Binary alloy on the ABC-stacked triangular lattice, with V₁, V₂, V₃ and V₄

The infinite ABC-stacked triangular lattice consists of the integer points (x, y, z) with x − y ≡ z mod 3, with metric R² = x² + xy + y² + 4z². Each site has an occupation n = 0 or 1, and H = Σ V nᵢnⱼ, counting each pair once, with couplings labelled by symmetry class. A solute atom has n = 1, and a host atom n = 0.

class | R² | example | pairs per site
1 | 3 | (0,0,0) to (1,1,0) | 3
2 | 5 | (0,0,0) to (1,0,1) | 3
3 | 8 | (0,0,0) to (0,2,1) | 3
4 | 9 | (0,0,0) to (3,0,0) | 3

Bound the least energy per site E₀ at each concentration θ from 0 to 1/2, for (V₁, V₂, V₃, V₄) = (4, 1, 2, 1), (8, 3, 2, −1), (10, −4, 7, 8), (1, 1, −1, 1), (10, −3, 1, 3) and (3, 2, 1, 1).

With spatial averages θ = ⟨n⟩ and P = ⟨nᵢnⱼ⟩, the energy per site is E = 3V₁P₁ + 3V₂P₂ + 3V₃P₃ + 3V₄P₄. An inequality that holds in every state of a small cluster can be averaged over all the cluster's symmetry images. That makes it a linear constraint on these moments in any configuration, periodic or not. Below, a, b, c, … are the values on a cluster's sites, in order, and brackets give the classes of their pairs. Coexisting domains of two structures attain the chord between their points (θ, E). Kanamori's method proves a chord to be E₀ by writing E minus the chord as a sum of nonnegative terms.

For (4, 1, 2, 1), E = 12P₁ + 3P₂ + 6P₃ + 3P₄. A search of periodic cells suggests these structures, with moments (θ, P₁, P₂, P₃, P₄):
I: the pure host; (0, 0, 0, 0, 0); E = 0
II: solute atoms only where 7x + 2y − z ≡ 0 mod 18 (6-site cell, space group P-1); (1/6, 0, 0, 0, 0); E = 0
III: solute atoms only at (0,0,0), with periods (1,0,1), (3,−2,−1), (1,2,−1) (4-site cell, space group C2/m); (1/4, 0, 1/12, 0, 0); E = 1/4
IV: solute atoms only where 7x + 2y − z ≡ 0, 6 mod 18 (6-site cell, space group P-1); (1/3, 1/18, 1/9, 0, 1/18); E = 7/6
V: solute atoms only where x + z ≡ 0 mod 2 (2-site cell, space group C2/m); (1/2, 1/6, 1/3, 0, 1/6); E = 7/2

Chord I–II is exact, as E = 12P₁ + 3P₂ + 6P₃ + 3P₄ ≥ 0.
On the octahedron a (0,0,0), b (1,1,0), c (−1,2,0), d (1,0,1), e (−1,1,1), f (0,2,1) [ab, ac, bc, de, df, ef in class 1; ad, ae, bd, bf, ce, cf in 2; af, be, cd in 3], the integer N = a+b+c+d+e+f has ⟨N⟩ = 6θ and ⟨N²⟩ = 6θ + 12P₁ + 12P₂ + 6P₃, so (N−1)(N−2) ≥ 0 gives L₁ = 1 − 6θ + 6P₁ + 6P₂ + 3P₃ ≥ 0.
Chord II–III is exact, as E − (3θ − 1/2) = (1/2)L₁ + 9P₁ + (9/2)P₃ + 3P₄ ≥ 0.
On the centred triangle a (0,0,0), b (3,0,0), c (1,1,0), d (0,3,0) [ac, bc, cd in 1; ab, ad, bd in 4], N = a+b+c+d has ⟨N⟩ = 4θ and ⟨N²⟩ = 4θ + 6P₁ + 6P₄, so (N−1)(N−2) ≥ 0 gives L₂ = 1 − 4θ + 3P₁ + 3P₄ ≥ 0.
On the rhombus a (2,−1,0), b (0,0,0), c (3,0,0), d (1,1,0) [ab, ac, ad, bd, cd in 1; bc in 4], N = a+b+c+d has ⟨N⟩ = 4θ and ⟨N²⟩ = 4θ + 10P₁ + 2P₄, so (N−1)(N−2) ≥ 0 gives L₃ = 1 − 4θ + 5P₁ + P₄ ≥ 0.
Chord III–IV is exact, as E − (11θ − 5/2) = (1/2)L₁ + (1/2)L₂ + (3/2)L₃ + (9/2)P₃ ≥ 0.
On the rectangle a (0,0,0), b (1,1,0), c (−1,1,1), d (0,2,1) [ab, cd in 1; ac, bd in 2; ad, bc in 3], N = a+b+c+d has ⟨N⟩ = 4θ and ⟨N²⟩ = 4θ + 4P₁ + 4P₂ + 4P₃, so (N−1)(N−2) ≥ 0 gives L₄ = 1 − 4θ + 2P₁ + 2P₂ + 2P₃ ≥ 0.
Chord IV–V is exact, as E − (14θ − 7/2) = (1/2)L₂ + (3/2)L₃ + (3/2)L₄ + 3P₃ ≥ 0.

The formation energies E − 24θ are −4 (II), −23/4 (III), −41/6 (IV) and −17/2 (V). A linear program at fixed θ also bounds E₀, starting from the range that the one-site moment leaves each term alone (Fréchet's inequalities). The table gives its bound at the θ of II, III, IV and V as larger clusters are admitted, and the worst gap there, relative to the 5/2 by which V beats a random arrangement with the same θ, which has E = 6.

θ | 1/6 | 1/4 | 1/3 | 1/2 | gap
each term alone (Fréchet) | 0 | 0 | 0 | 0 | 140%
plus L on ≤ 4 sites | 0 | 0 | 7/6 | 7/2 | 10%
plus L on ≤ 6 sites | 0 | 1/4 | 7/6 | 7/2 | 0

For (8, 3, 2, −1), E = 24P₁ + 9P₂ + 6P₃ − 3P₄. The candidates are:
I: θ = 0, E = 0
VI: solute atoms only where 2x + z ≡ 0 mod 6 (6-site cell, space group C2/m); (1/6, 0, 0, 0, 1/6); E = −1/2
VII: solute atoms only where y ≡ 0 mod 3 (3-site cell, space group C2/m); (1/3, 0, 1/9, 1/9, 1/3); E = 2/3
VIII: solute atoms only where 2x + z ≡ 0, 1, 2 mod 6 (6-site cell, space group C2/m); (1/2, 1/6, 2/9, 2/9, 1/2); E = 35/6

On (0,0,0), (3,0,0) [in class 4], L₅ = ⟨b(1−a)⟩ = θ − P₄ ≥ 0.
Chord I–VI is exact, as E + 3θ = 3L₅ + 24P₁ + 9P₂ + 6P₃ ≥ 0.
On (0,0,0), (3,0,0), (1,0,1) [ac in 2; bc in 3; ab in 4], (b+c−a)(b+c−a−1) ≥ 0 gives L₆ = θ − P₂ + P₃ − P₄ ≥ 0.
Chord VI–VII is exact, as E − (7θ − 5/3) = (5/3)L₁ + 2L₅ + L₆ + 14P₁ ≥ 0.
On (2,−1,0), (0,0,0), (1,1,0) [all pairs in class 1], (a+b+c−1)(a+b+c−2) ≥ 0 gives L₇ = 1 − 3θ + 3P₁ ≥ 0.
On the sites of L₁, N = a+b+c+d+e+f has ⟨N⟩ = 6θ and ⟨N²⟩ = 6θ + 12P₁ + 12P₂ + 6P₃, so (N−2)(N−3) ≥ 0 gives L₈ = 1 − 4θ + 2P₁ + 2P₂ + P₃ ≥ 0.
Chord VII–VIII is exact, as E − (31θ − 29/3) = 2L₅ + L₆ + (14/3)L₇ + 5L₈ ≥ 0.
The formation energies E − 36θ are −13/2 (VI), −34/3 (VII) and −73/6 (VIII). At θ = 1/3 the linear program's bound, with Fréchet's inequalities always kept, drops from 2/3 to 1/2 without L₆. No other single L matters there.

For (10, −4, 7, 8), E = 30P₁ − 12P₂ + 21P₃ + 24P₄. The candidates are:
I: θ = 0, E = 0
III: θ = 1/4, E = −1
IX: solute atoms only where x + 2y − z ≡ 0 mod 9 (3-site cell, space group C2/m); (1/3, 1/9, 2/9, 0, 0); E = 2/3
V: θ = 1/2, E = 5

On the tetrahedron a (2,−1,0), b (0,0,0), c (1,1,0), d (1,0,1) [ab, ac, bc in 1; ad, bd, cd in 2], N = a+b+c−d has ⟨N⟩ = 2θ and ⟨N²⟩ = 4θ + 6P₁ − 6P₂, so N(N−1) ≥ 0 gives L₉ = θ + 3P₁ − 3P₂ ≥ 0.
Chord I–III is exact, as E + 4θ = 4L₉ + 18P₁ + 21P₃ + 24P₄ ≥ 0.
Chord III–IX is exact, as E − (20θ − 6) = 6L₂ + 4L₉ + 21P₃ + 6P₄ ≥ 0.
On (0,0,0), (1,1,0), (1,0,1) [ab in 1; ac, bc in 2], (a+b−c)(a+b−c−1) ≥ 0 gives L₁₀ = θ + P₁ − 2P₂ ≥ 0.
Chord IX–V is exact, as E − (26θ − 8) = 8L₂ + 6L₁₀ + 21P₃ ≥ 0.
The formation energies E − 63θ are −67/4 (III), −61/3 (IX) and −53/2 (V). At θ = 1/2 the linear program's bound drops from 5 to 9/5 without L₂ and 4 without L₁₀. No other single L matters there.

For (1, 1, −1, 1), E = 3P₁ + 3P₂ − 3P₃ + 3P₄. The candidates are:
I: θ = 0, E = 0
X: solute atoms only at (0,0,0), with periods (2,0,−1), (2,−2,1), (0,2,1) (4-site cell, space group R-3m); (1/4, 0, 0, 1/4, 0); E = −3/4
XI: solute atoms only where y ≡ 0 mod 2 (2-site cell, space group P2/m); (1/2, 1/6, 1/6, 1/2, 1/6); E = 0

On (0,0,0), (1,1,0), (0,2,1) [ab in 1; bc in 2; ac in 3], (b+c−a)(b+c−a−1) ≥ 0 gives L₁₁ = θ − P₁ + P₂ − P₃ ≥ 0.
Chord I–X is exact, as E + 3θ = 3L₁₁ + 6P₁ + 3P₄ ≥ 0.
Chord X–XI is exact, as E − (3θ − 3/2) = (3/4)L₂ + (3/4)L₃ + 3L₁₁ ≥ 0.
The formation energies E − 6θ are −9/4 (X) and −3 (XI). At θ = 1/2 the linear program's bound drops from 0 to −3/10 without L₂ and −1/2 without L₁₁. No other single L matters there.

For (10, −3, 1, 3), E = 30P₁ − 9P₂ + 3P₃ + 9P₄. The candidates are:
I: θ = 0, E = 0
III: θ = 1/4, E = −3/4
V: θ = 1/2, E = 7/2

Chord I–III is exact, as E + 3θ = 3L₉ + 21P₁ + 3P₃ + 9P₄ ≥ 0.
Chord III–V is exact, as E − (17θ − 5) = 2L₂ + 3L₃ + 3L₉ + 3P₃ ≥ 0.
The formation energies E − 33θ are −9 (III) and −13 (V). At θ = 1/2 the linear program's bound drops from 7/2 to 57/20 without L₂. No other single L matters there.

For (3, 2, 1, 1), E = 9P₁ + 6P₂ + 3P₃ + 3P₄. The candidates are:
I: θ = 0, E = 0
II: θ = 1/6, E = 0
III: θ = 1/4, E = 1/2
XII: solute atoms only where 4x + 2y − z ≡ 0 mod 9 (3-site cell, space group C2/m); (1/3, 1/9, 0, 1/9, 0); E = 4/3
V: θ = 1/2, E = 4

Chord I–II is exact, as E = 9P₁ + 6P₂ + 3P₃ + 3P₄ ≥ 0.
Chord II–III is exact, as E − (6θ − 1) = L₁ + 3P₁ + 3P₄ ≥ 0.
Chord III–XII is exact, as E − (10θ − 2) = L₁ + L₂ ≥ 0.
Chord XII–V is exact, as E − (16θ − 4) = L₂ + 3L₈ ≥ 0.
The formation energies E − 21θ are −7/2 (II), −19/4 (III), −17/3 (XII) and −13/2 (V). At θ = 1/2 the linear program's bound drops from 4 to 18/5 without L₂ and 3 without L₈. No other single L matters there.

The searches whose results were kept took 0.02 s, with candidate clusters and inequalities already listed.